CO₂²¹⁺ as an obtuse triangle: a lower bound from the local energy of a combination of Slater functions

An electron moves around these fixed nuclei, with positions (x, y, z) in bohr:
  1: charge 6 at (−0.094, 0.022, 0)
  2: charge 8 at (0.007, 0.24, 0)
  3: charge 8 at (0.033, −0.25, 0)
E is the ground-state energy. In atomic units, without the constant repulsion between the nuclei, H = −∇²/2 + V, where V is the sum over the nuclei of −(charge)/(distance from the nucleus). Write Δ for ∇².
A variational calculation with many Gaussians gives E ≈ −81.275 (computed). The task is to prove a lower bound without a basis set.

Terms that are alike share a coefficient, and are written as sums:
  Σ is over all the nuclei
  Σ_K is over the pair (1, 2), 0.24 apart
  Σ_L is over the pair (1, 3), 0.30 apart
  Σ_M is over the pair (2, 3), 0.49 apart
  Σ_T is over the triple (1, 2, 3)
Inside a sum, a, b and d are the electron's distances from the first, second and third nucleus. So |∇a| = 1 and Δa = 2/a, and c = ∇a·∇b is the cosine of the angle between the directions to the two nuclei. Also r² = x² + y² + z².

For a positive function P, which may have cusps but no kink across a surface, the local energy of φ = P is
  W = Hφ/φ = V − ΔP/(2P).
For any state ψ, integration by parts gives ⟨ψ|H − W|ψ⟩ = ∫|∇ψ − ψ∇φ/φ|²/2 ≥ 0, so E ≥ inf W (Barta's inequality). If P is a linear combination of fixed functions, W ≥ a given bound is one linear constraint on the coefficients for each point, so the best bound comes from linear programs, and needs no integrals. Only a few constraints are active. Adding a multiple of f to P changes W at the rate ((V − W)f − Δf/2)/P. The sum of these rates, weighted by the active constraints' Lagrange multipliers, is the rate at which the best bound starts to change, so it gives the coefficient's sign. The exception is an f that outgrows P far away, as a negative coefficient would then make P negative. Limits are for ε → 0⁺. Where W diverges, the constraint is that its leading coefficient is not negative, and the rates are those of that coefficient. The rates use the printed coefficients. Multipliers and optimized values are only computed. The multipliers add up to 1, apart from those where W diverges, and negligible ones are left out. “Proved” means that P > 0 and W ≥ the bound were verified for all configurations by interval arithmetic on boxes, with 1/r as a coordinate far away, and with each pole bounded through its coefficient. Proved bounds are rounded down, and the gaps and their percentages come from the bounds and E as printed.

Far away, W tends to −k²/2 if P falls off as exp(−kr), so the bound can only approach E if k ≤ √(−2E) ≈ 12.7. Start with equal orbitals on all the nuclei, P = Σ(exp(−11a)). At a nucleus, W has a pole with coefficient 11/P minus the charge. For one nucleus of each kind:
  nucleus 1: P ≈ 1.108, coefficient 3.928
  nucleus 2: P ≈ 1.076, coefficient 2.223
  nucleus 3: P ≈ 1.041, coefficient 2.567
No pole is negative, and E ≥ −109 is proved, which leaves a gap of 28 to the computed E. W is lowest at (−0.02, 0.13, 0), 0.11 from nucleus 2, which is constraint (1).

Each new term comes from a scan of simple ones, with exponents and constants sized from the variational calculation. Every candidate in turn is added, with all the coefficients roughly optimized, and is set aside if that fails or makes them very large. One of the rest is picked by how close its bound comes to the computed E, with a penalty for a long formula. The other candidates shown are sampled afterwards, favouring those that gain, but leaving out any that beat it or nearly tie. Pairs of the candidates shown are tried too, though some may be skipped. A pair is kept only if it looks clearly better than those tried that include the term picked and have no tiny coefficient. The search also tries dropping a term that it added earlier. These tries are reported only when they are adopted.

Round 1. About 120 candidates are tried for a term βf, including these:
  f = Σ_K(exp(−8.8a − 2.2b)), Δf = Σ_K((−17.6/a − 4.4/b + 4.84(17 + 8c)) exp(−8.8a − 2.2b)).
  f = Σ_M(exp(−5.5a − 5.5b)/(a + b)), Δf = Σ_M((−11/(a(a + b)) − 11/(b(a + b)) + 60.5(1 + c)/(a + b) − 2/(a(a + b)²) − 2/(b(a + b)²) + 22(1 + c)/(a + b)² + 4(1 + c)/(a + b)³) exp(−5.5a − 5.5b)).
  f = Σ_K(exp(−2.2a − 8.8b)), Δf = Σ_K((−4.4/a − 17.6/b + 4.84(17 + 8c)) exp(−2.2a − 8.8b)).
  f = Σ_L(exp(−5.5a − 5.5b)), Δf = Σ_L((−11/a − 11/b + 60.5(1 + c)) exp(−5.5a − 5.5b)).
  f = Σ_T(exp(−3.7a − 3.7b − 3.7d)).
  f = Σ_L(exp(−11a − 5.5b)), Δf = Σ_L((−22/a − 11/b + 151.25 + 121c) exp(−11a − 5.5b)).
  f = Σ_L((a + b) exp(−5.5a − 5.5b)), Δf = Σ_L((2/a − 11(a + b)/a + 2/b − 11(a + b)/b − 22(1 + c) + 60.5(1 + c)(a + b)) exp(−5.5a − 5.5b)). It outgrows P far away, so β ≥ 0.
With all the coefficients optimized again:
  f | rate at (1) | best β | bound
  Σ_K(exp(−8.8a − 2.2b)) | 16 | 0.16 | −106.0
  Σ_M(exp(−5.5a − 5.5b)/(a + b)) | 13 | 5.7 | −97.1
  Σ_K(exp(−2.2a − 8.8b)) | 22 | 0.11 | −106.2
  Σ_L(exp(−5.5a − 5.5b)) | −2.8 | no gain (meaning under about 1% of what is left to gain)
  Σ_T(exp(−3.7a − 3.7b − 3.7d)) | 6.6 | 5.5 | −94.9
  Σ_L(exp(−11a − 5.5b)) | −2.7 | −0.13 | −108.0
  Σ_L((a + b) exp(−5.5a − 5.5b)) | −0.45 | no gain
Keep Σ_T(exp(−3.7a − 3.7b − 3.7d)), so that P = Σ(exp(−11a)) + β Σ_T(exp(−3.7a − 3.7b − 3.7d)).
With β = 6, E ≥ −94.9 is proved, which leaves a gap of 14.
At the optimum, the active constraint is:
  (1) (−0.05, 0.19, 0), 0.076 from nucleus 2: multiplier 1

Round 2. About 120 candidates are tried for a term γf, including these:
  f = Σ_K((a − b) exp(−11a)), Δf = Σ_K((2/a − 2/b − 44 + 22b/a + 121a − 121b + 22c) exp(−11a)).
  f = Σ_M((a + b) exp(−5.5a − 5.5b)), Δf = Σ_M((2/a − 11(a + b)/a + 2/b − 11(a + b)/b − 22(1 + c) + 60.5(1 + c)(a + b)) exp(−5.5a − 5.5b)). It outgrows P far away, so γ ≥ 0.
  f = Σ_M(exp(−11a − 5.5b)), Δf = Σ_M((−22/a − 11/b + 151.25 + 121c) exp(−11a − 5.5b)).
  f = Σ_K((a + b)² exp(−5.5a − 5.5b)), Δf = Σ_K((4(a + b)/a − 11(a + b)²/a + 4(a + b)/b − 11(a + b)²/b + 4(1 + c) − 44(1 + c)(a + b) + 60.5(1 + c)(a + b)²) exp(−5.5a − 5.5b)). It outgrows P far away, so γ ≥ 0.
  f = Σ_K(exp(−11a)/(0.5 + b)), Δf = Σ_K((−22/(a(0.5 + b)) + 121/(0.5 + b) − 2/(b(0.5 + b)²) + 22c/(0.5 + b)² + 2/(0.5 + b)³) exp(−11a)).
  f = Σ_K(exp(−2.2a − 8.8b)).
With all the coefficients optimized again:
  f | rate at (1) | best γ | bound
  Σ_K((a − b) exp(−11a)) | 3.1 | 1.5 | −89.6
  Σ_M((a + b) exp(−5.5a − 5.5b)) | −0.35 | no gain
  Σ_M(exp(−11a − 5.5b)) | 1.8 | 4.2 | −92.4
  Σ_K((a + b)² exp(−5.5a − 5.5b)) | −1.6 | no gain
  Σ_K(exp(−11a)/(0.5 + b)) | −6.0 | −0.33 | −92.9
  Σ_K(exp(−2.2a − 8.8b)) | 14 | 1.1 | −86.8
Keep Σ_K(exp(−2.2a − 8.8b)), so that P = Σ(exp(−11a)) + β Σ_T(exp(−3.7a − 3.7b − 3.7d)) + γ Σ_K(exp(−2.2a − 8.8b)).
With γ = 1.1 and β = 7, E ≥ −86.9 is proved, which leaves a gap of 5.6.
At the optimum, the active constraints are:
  (1) (−0.06, −0.22, 0), 0.098 from nucleus 3: multiplier 0.77
  (2) (−0.12, 0.18, 0), 0.14 from nucleus 2: multiplier 0.23

Round 3. About 120 candidates are tried for a term δf, including these:
  f = exp(−20√(0.1 + r²)), Δf = (400r²/(0.1 + r²) + 20r²/((0.1 + r²)√(0.1 + r²)) − 60/√(0.1 + r²)) exp(−20√(0.1 + r²)).
  f = exp(−11√(0.03 + r²)), Δf = (121r²/(0.03 + r²) + 11r²/((0.03 + r²)√(0.03 + r²)) − 33/√(0.03 + r²)) exp(−11√(0.03 + r²)).
  f = Σ_M((b² − a²) exp(−20b)), Δf = Σ_M((40a²/b − 120b − 400a² + 80ac + 400b²) exp(−20b)).
  f = Σ_K((a + b)² exp(−5.5a − 5.5b)). It outgrows P far away, so δ ≥ 0.
  f = Σ_M(exp(−11a − 5.5b)).
  f = Σ_L((a − b) exp(−11a)), Δf = Σ_L((2/a − 2/b − 44 + 22b/a + 121a − 121b + 22c) exp(−11a)).
  f = Σ_K((a − b) exp(−11a)).
With all the coefficients optimized again:
  f | rates at (1), (2) | weighted sum | best δ | bound
  exp(−20√(0.1 + r²)) | −0.020, −0.0086 | −0.017 | −120 | −85.2
  exp(−11√(0.03 + r²)) | −1.6, −0.67 | −1.4 | −1.6 | −85.1
  Σ_M((b² − a²) exp(−20b)) | 2.5, −0.0016 | 1.9 | 0.34 | −86.2
  Σ_K((a + b)² exp(−5.5a − 5.5b)) | −0.34, −0.42 | −0.36 | no gain
  Σ_M(exp(−11a − 5.5b)) | −0.10, −0.074 | −0.094 | −1.6 | −86.7
  Σ_L((a − b) exp(−11a)) | 1.2, 0.19 | 0.97 | 0.28 | −86.6
  Σ_K((a − b) exp(−11a)) | 0.88, 2.4 | 1.2 | 0.84 | −85.9
Keep exp(−11√(0.03 + r²)), so that P = Σ(exp(−11a)) + β Σ_T(exp(−3.7a − 3.7b − 3.7d)) + γ Σ_K(exp(−2.2a − 8.8b)) + δ exp(−11√(0.03 + r²)).
With δ = −1.7, γ = 1.2 and β = 10.2, E ≥ −85.2 is proved, which leaves a gap of 3.9.
At the optimum, the active constraints are:
  (1) (−0.07, −0.25, 0), 0.10 from nucleus 3: multiplier 0.62
  (2) (−0.14, 0.19, 0), 0.16 from nucleus 2: multiplier 0.25
  (3) (0.06, 0, 0), 0.16 from nucleus 1: multiplier 0.13

Round 4. So far k = 11. Try other values in P = Σ(exp(−ka)) + β Σ_T(exp(−ka/3 − kb/3 − kd/3)) + γ Σ_K(exp(−0.2ka − 0.8kb)) + δ exp(−k√(0.03 + r²)), with k/3 rounded up to two digits, optimizing the coefficients for each:
  k = 9.1: −101.4
  k = 10: −89.2
  k = 11: −85.1
  k = 12: −88.5
So k stays at 11.

Round 5. About 120 candidates are tried for a term ηf, including these:
  f = exp(−20√(0.03 + r²)), Δf = (400r²/(0.03 + r²) + 20r²/((0.03 + r²)√(0.03 + r²)) − 60/√(0.03 + r²)) exp(−20√(0.03 + r²)).
  f = Σ_T((a + b + d) exp(−3.7a − 3.7b − 3.7d)).
  f = Σ_K((a − b) exp(−11a)).
  f = Σ_L(exp(−5.5a − 11b)), Δf = Σ_L((−11/a − 22/b + 151.25 + 121c) exp(−5.5a − 11b)).
  f = Σ_K((a − b)² exp(−5.5a − 5.5b)), Δf = Σ_K((4(a − b)/a − 11(a − b)²/a − 4(a − b)/b − 11(a − b)²/b + 4(1 − c) + 60.5(1 + c)(a − b)²) exp(−5.5a − 5.5b)).
  f = Σ_L(exp(−11a)/(0.2 + b)), Δf = Σ_L((−22/(a(0.2 + b)) + 121/(0.2 + b) − 2/(b(0.2 + b)²) + 22c/(0.2 + b)² + 2/(0.2 + b)³) exp(−11a)).
With all the coefficients optimized again:
  f | rates at (1), (2), (3) | weighted sum | best η | bound
  exp(−20√(0.03 + r²)) | −0.25, −0.19, 2.8 | 0.16 | 2.3 | −84.9
  Σ_T((a + b + d) exp(−3.7a − 3.7b − 3.7d)) | −0.216, 0.256, 0.603 | 0.0085 | no gain
  Σ_K((a − b) exp(−11a)) | 0.68, 1.8, 0.91 | 0.99 | 0.81 | −84.4
  Σ_L(exp(−5.5a − 11b)) | 2.5, −0.21, −0.30 | 1.5 | 0.47 | −84.8
  Σ_K((a − b)² exp(−5.5a − 5.5b)) | −0.045, −0.34, −0.089 | −0.12 | −5.2 | −84.8
  Σ_L(exp(−11a)/(0.2 + b)) | −5.9, −6.7, −1.1 | −5.5 | −0.15 | −84.3
Keep Σ_L(exp(−11a)/(0.2 + b)), so that P = Σ(exp(−11a)) + β Σ_T(exp(−3.7a − 3.7b − 3.7d)) + γ Σ_K(exp(−2.2a − 8.8b)) + δ exp(−11√(0.03 + r²)) + η Σ_L(exp(−11a)/(0.2 + b)).
With η = −0.15, δ = −1.6, γ = 1.2 and β = 10.12, E ≥ −84.4 is proved, which leaves a gap of 3.1.

So far, P = Σ(exp(−11a)) + 10.12 Σ_T(exp(−3.7a − 3.7b − 3.7d)) + 1.2 Σ_K(exp(−2.2a − 8.8b)) − 1.6 exp(−11√(0.03 + r²)) − 0.15 Σ_L(exp(−11a)/(0.2 + b))
gives E ≥ −84.4. The gap is 3.8% of the binding energy, −E.

The search went further. Those steps are left out, as each gained little or was not proved, but they did lead to a better bound. The best one proved is E ≥ −84.1, which leaves a gap of 2.8, and comes from
  P = Σ(exp(−11a)) + 9.2 Σ_T(exp(−3.7a − 3.7b − 3.7d)) + 1.17 Σ_K(exp(−2.2a − 8.8b)) − 1.4 exp(−11√(0.03 + r²)) − 0.156 Σ_L(exp(−11a)/(0.2 + b)) − 2.5z² exp(−11√(0.1 + r²))/(0.1 + r²).